Lowest energy at 6 flux quanta per cell in an oblique lattice with plane group p1

A spinless charge in the infinite plane has H = (−i∇ − A)² + V, with

V = −0.2 C₁ − 0.1 C₂ + 0.1 C₃
C₁ = sin x
C₂ = sin y
C₃ = sin(x − y)

The coordinates are the phases bᵢ·r of the cell's reciprocal basis, so ∇² = ∂x² + 0.5∂x∂y + 2∂y², with energies in units of ħ²b₁²/2m. Reciprocal vectors G = (h, j) have integer entries, and |G|² = h² + 0.5hj + 2j². Lengths are in units of 1/b₁. The field B = curl A is uniform, and B times the cell's area is 2π × 6. Bound the bottom E₀ of the spectrum.

Bounds are rounded outwards (lower ones down, upper ones up) unless marked ≈, and the factors exp(−X/2) and √(1 − exp(−X)) below are rounded up. Percentages come from the printed numbers.

The cell's area is 4π²/√1.9375, so B ≈ 1.3292058, and without V the Landau levels are (2n + 1)B. Term by term V ≥ −(0.2×1 + 0.1×1 + 0.1×1) = −0.4, and subdividing the cell proves V ≥ v = −0.353. Hence E₀ ≥ B + v ≥ 0.976. By the diamagnetic inequality, E₀ is also at least its value with no field, which plane waves put above −0.025. To mix the two, let K = (−i∇ − A)² ≥ B and write H = 0.9K + (0.1K + V). The bracket is at least the bottom of −0.1∇² + V, which plane waves put above −0.150. So E₀ ≥ 0.9B − 0.150 ≥ 1.046, better than either.

Let P project on the lowest Landau level. It turns a wave exp(iG·r) into exp(−X/2) times a unitary, with X = |G|²/2B. These are the waves of V and V²:

wave | G² | sum of coefficients' sizes ≤ | X | exp(−X/2) ≤
C₁ | 1 | 1 | 0.376 | 0.829
C₂ | 2 | 1 | 0.752 | 0.687
C₃ | 2.5 | 1 | 0.9404 | 0.625
C₄ = cos x | 1 | 1 | 0.376 | 0.829
C₅ = cos y | 2 | 1 | 0.752 | 0.687
C₆ = cos(x − y) | 2.5 | 1 | 0.9404 | 0.625
C₇ = cos(x + y) | 3.5 | 1 | 1.317 | 0.518
C₈ = cos 2x | 4 | 1 | 1.505 | 0.472
C₉ = cos(2x − y) | 5 | 1 | 1.88 | 0.391
C₁₀ = cos(x − 2y) | 8 | 1 | 3.01 | 0.223
C₁₁ = cos 2y | 8 | 1 | 3.01 | 0.223
C₁₂ = cos(2x − 2y) | 10 | 1 | 3.76 | 0.153

So ‖PVP‖ ≤ 0.2×0.829 + 0.1×0.687 + 0.1×0.625 = 0.297. Each wave leaks out of the level with amplitude √(1 − exp(−X)), so the squared coupling to higher levels is at most (0.2×0.56 + 0.1×0.728 + 0.1×0.781)² ≤ 0.0692. It's also at most ‖PV²P‖, and
V² = 0.03 + 0.01 C₄ − 0.02 C₅ + 0.02 C₆ − 0.02 C₇ − 0.02 C₈ + 0.02 C₉ − 0.01 C₁₀ − 0.005 C₁₁ − 0.005 C₁₂
makes that at most 0.03 + 0.01×0.829 + 0.02×0.687 + 0.02×0.625 + 0.02×0.518 + 0.02×0.472 + 0.02×0.391 + 0.01×0.223 + 0.005×0.223 + 0.005×0.153 ≤ 0.0963. The two blocks of H are at least B − 0.297 ≥ 1.0322 and 3B + v ≥ 3.6346. The 2×2 matrix with that diagonal and squared coupling 0.0692 gives E₀ ≥ 1.005, which is no improvement. From above, the level's Gaussian state damps each wave by exp(−X). Centred at (1/2, 2/3)π, where C₁ ≈ 1.00, C₂ ≈ 0.87 and C₃ ≈ −0.50, it gives E₀ ≤ 1.132.

The unitaries for (1, 0) and (0, 1) commute up to exp(±2πi × 1/6), so they reduce to 6×6 clock and shift matrices, times phases exp(iθ₁) and exp(iθ₂). Now let P keep N levels. At each θ, Ritz's method gives an upper bound. Any E < (2N + 1)B + v is a lower one if no eigenvalue falls below it on subtracting [PV²P − (PVP)²]/[(2N + 1)B + v − E] (Schur). The best state's energy is stationary in θ, so a grid of half-spacing δ misses it by at most ½Σ|V(G)|(|h| + |j|)²δ² ≈ 0.350δ², an allowance that the lower bounds include.

N | (2N + 1)B + v | E₀ ≥ | E₀ ≤ | width/(B − E₀) | allowance for θ | time
1 | 3.63 | 1.1195 | 1.1244 | 2.3% | 3.3×10⁻⁵ | 0.7 s
2 | 6.29 | 1.12033 | 1.12084 | 0.24% | 3.3×10⁻⁵ | 0.99 s
4 | 11.61 | 1.120397 | 1.120442 | 0.022% | 3.3×10⁻⁵ | 1.1 s
8 | 22.24 | 1.120397 | 1.120431 | 0.016% | 3.3×10⁻⁵ | 2.7 s

So 1.120397 ≤ E₀ ≤ 1.120431, and the lattice lowers the energy by between 0.208774 and 0.208809. The lowest level's upper bound alone finds 98% of the proved 0.208774. At other fields:

flux quanta | B | E₀ | B − E₀
0 | 0 | [−0.025, −0.024] | [0.024, 0.025]
3 | 0.6646 | [0.510, 0.511] | [0.153, 0.155]
6 | 1.3292058 | [1.120397, 1.120431] | [0.208774, 0.208809]
12 | 2.6584 | [2.391, 2.393] | [0.265, 0.268]